Hydrogen in a spherical cavity with a screening cloud: Temple and Lehmann bounds

In atomic units, H = −½∇² − 1/r + 0.1875 − (1/1024)r² acts in the 3D continuum region r < 8, with ψ = 0 at r = 8. The terms after the first two are the potential of a uniform cloud of charge −1 that fills the ball. Enclose E, the second level with ℓ = 3. Levels are counted within that sector.

Bounds, including intermediate ones, are rounded outwards (lower ones down, upper ones up). Gaps and percentages come from the printed numbers.

If E < ρ ≤ E₃, the third level, then (H − E)(H − ρ) ≥ 0. That gives Temple's E ≥ ⟨H⟩ − variance/(ρ − ⟨H⟩) whenever ⟨H⟩ < ρ. The terms 0.1875 − (1/1024)r² are at least 0.125. Removing the wall at r = 8 lowers every level, to the Coulomb level n = 3 + 3 = 6, so E₃ ≥ −1²/(2·6²) + 0.125 ≥ 0.1111. A share 0.15 of the kinetic energy holds −1/r above its level n = 4, −0.03125/0.15. The other 0.85 sees the empty cavity, whose third level exceeds 1.465, so E₃ ≥ 0.85·1.465 − 0.03125/0.15 + 0.125 ≥ 1.161. The tangent 1/r ≤ (13/8)/r² + 2/13 turns the empty cavity's Bessel order 7/2 into 3. That function's third positive zero exceeds 13.015, so E₃ ≥ 13.015²/128 − 2/13 + 0.125 ≥ 1.294. Rounding down, take ρ = 1.29.

Put r = 8x and write the radial function as r³ f(x). On 0 < x < 1,
  Hf = [−x f″ − 8f′ − (16 − 24x + 8x³)f]/(128x).
The measure is x⁸ dx, and f needs f(1) = 0. The first three basis functions are
  f₁ = 1 − x,  Hf₁ = −(1/16)/x + 5/16 − (3/16)x − (1/16)x² + (1/16)x³
  f₂ = x − x²,  Hf₂ = −(1/16)/x + 1/64 + (5/16)x − (3/16)x² − (1/16)x³ + (1/16)x⁴
  f₃ = x² − x³,  Hf₃ = −9/64 + (7/64)x + (5/16)x² − (3/16)x³ − (1/16)x⁴ + (1/16)x⁵
i, j | ⟨fᵢ, fⱼ⟩ | ⟨fᵢ, Hfⱼ⟩ | ⟨Hfᵢ, Hfⱼ⟩
1, 1 | 1/495 | 227/274560 | 3529/6589440
1, 2 | 1/660 | 241/360360 | 1969/3727360
2, 2 | 1/858 | 3271/5765760 | 143887/261381120
1, 3 | 1/858 | 53/96096 | 3275009/6273146880
2, 3 | 1/1092 | 467/960960 | 1772189/3136573440
3, 3 | 1/1365 | 1079/2513280 | ≈5.96133256e-4

The 2×2 secular equation 1956864ε² − 2762816ε + 724121 = 0 has roots 0.34775 and 1.0642 (rounded up), so E ≤ 1.0642. Lehmann's vector, which maximizes the Temple bound, is near
  f = 3f₁ − 2f₂ = 3 − 5x + 2x²,
  Hf = −(1/16)/x + 29/32 − (19/16)x + (3/16)x² + (5/16)x³ − (1/8)x⁴,
with ⟨H⟩ = 1943/5376 ≈ 0.3614 and variance 0.01585. Subtracting 0.01585/0.9286 ≈ 0.0171 gives E ≥ 0.3443.
The 3×3 secular equation ε³ − 3.27635ε² + 2.69298ε − 0.581469 ≈ 0 has roots 0.34665, 0.78047 and 2.1493 (rounded up), so E ≤ 0.78047. Lehmann's vector is near
  f = 18f₁ − 43f₂ + 24f₃ = 18 − 61x + 67x² − 24x³,
  Hf = (25/16)/x + 101/64 − (227/16)x + (231/16)x² − (11/16)x³ − (67/16)x⁴ + (3/2)x⁵,
with ⟨H⟩ = 229403/290496 ≈ 0.7897 and variance 0.01525. Subtracting 0.01525/0.5003 ≈ 0.0305 gives E ≥ 0.7592.

More polynomials close the gap, which is given relative to Δ = E₃ − E ≈ 0.589:
functions | Ritz upper | Temple with Ritz's vector | Lehmann lower | gap/Δ | seconds
2 | 1.07 | −3.57 | 0.34 | 1.2 | 0.002
3 | 0.781 | 0.680 | 0.760 | 0.036 | 0.003
4 | 0.7758 | 0.7630 | 0.7713 | 0.0076 | 0.004
5 | 0.77435 | 0.77186 | 0.77386 | 8.3e-4 | 0.005
7 | 0.7742621 | 0.7742508 | 0.7742589 | 5.4e-6 | 0.009
9 | 0.7742618020 | 0.7742617866 | 0.7742617977 | 7.3e-9 | 0.01

The lower bound that each floor gives, with three functions (the last is min Hψ/ψ for a polynomial with two nodes):
floor | ρ | Lehmann
free atom | 0.1111 | no bound
shared kinetic energy | 1.161 | 0.7505
inverse-square tangent | 1.294 | 0.7605
local energy | 1.363 | 0.7640
At ρ = 1.29, raising the lower bound from 0.760 to 0.7742617977 closes 68% of the 3-function gap.

Local-energy bounds on the lowest level at four values of ℓ:
ℓ | lower | upper
0 | −0.31543 | −0.31542
1 | 0.06656 | 0.06657
2 | 0.20926 | 0.20927
3 | 0.34663 | 0.34664
So E lies above the lowest levels of ℓ = 0, 1, 2 and 3.